Testing whether energies add for a hindered plane rotor

A plane rotor has H = −d²/dθ² + V with V = cos θ − 4 cos 2θ − (1/2) cos 3θ, on 2π-periodic functions and in units of its rotational constant. E₀ is its lowest energy. The ground state has no node, so work among states even in θ. With c = cos θ ∈ [−1, 1], V = −2c³ − 8c² + 5c/2 + 4. Let e₁ and e₂ be the corresponding energies with V replaced by V₁ = 5c/2 and by V₂ = −2c³ − 8c² + 4. Prove or refute the claim E₀ ≥ e₁ + e₂.

Bounds are rounded outwards (lower ones down, upper ones up). Percentages and bounds on e₁ + e₂ come from the rounded numbers as printed.

Adding the two Hamiltonians counts the kinetic energy twice, so the claim is not automatic. For real W(θ), integrating ‖ψ′ + Wψ‖² by parts gives H = A†A + U, with A = d/dθ + W and U = V + W′ − W². As A†A ≥ 0, H ≥ inf U, and a number lies under U if the difference can be written with no negative term.

For V₁. Take ψ = 1 − c, so that ψ′ = sin θ. Averaging over the normalized measure, ⟨cⁿ⁺²⟩/⟨cⁿ⟩ = (n + 1)/(n + 2) and odd moments vanish, so ⟨c²⟩ = 1/2. Then
  norm = ⟨c² − 2c + 1⟩ = 1/2 + 1 = 3/2
  kinetic = ⟨−c² + 1⟩ = −1/2 + 1 = 1/2
  potential = ⟨5c³/2 − 5c² + 5c/2⟩ = −5/2
and e₁ ≤ (1/2 − 5/2)/(3/2) = −4/3 < −1.33.

For V₂. Take ψ = 1 + 7c + 8c², so that ψ′ = (−16c − 7) sin θ. Averaging over the normalized measure, ⟨cⁿ⁺²⟩/⟨cⁿ⟩ = (n + 1)/(n + 2) and odd moments vanish, so ⟨c²⟩ = 1/2, ⟨c⁴⟩ = 3/8 and ⟨c⁶⟩ = 5/16. Then
  norm = ⟨64c⁴ + 112c³ + 65c² + 14c + 1⟩ = 24 + 65/2 + 1 = 115/2
  kinetic = ⟨−256c⁴ − 224c³ + 207c² + 224c + 49⟩ = −96 + 207/2 + 49 = 113/2
  potential = ⟨−128c⁷ − 736c⁶ − 1026c⁵ − 292c⁴ + 334c³ + 252c² + 56c + 4⟩ = −230 − 219/2 + 126 + 4 = −419/2
and e₂ ≤ (113/2 − 419/2)/(115/2) = −306/115 < −2.66.

For V. With W = ac sin θ, U = a²c⁴ − 2c³ + (−a² + 2a − 8)c² + 5c/2 + 4 − a, and inf U is largest near a = 2.04. For W = 2c sin θ,
  W′ = 4c² − 2 and W² = 4c² − 4c⁴
  U = 4c⁴ − 2c³ − 8c² + 5c/2 + 2
  U + 11/4 = 4c⁴ − 2c³ − 8c² + 5c/2 + 19/4 = 4(c² − c/4 − 1)² + (c + 1)(3/4 − c/4) ≥ 0
so E₀ ≥ −11/4 = −2.75.

So e₁ + e₂ ≤ −3.99 < −2.75 ≤ E₀, and the claim is true here. Numerically (uncertified) e₁ ≈ −1.450, e₂ ≈ −3.011 and E₀ ≈ −2.161, so the sum is off by 98% of the zero-point energy (2.34).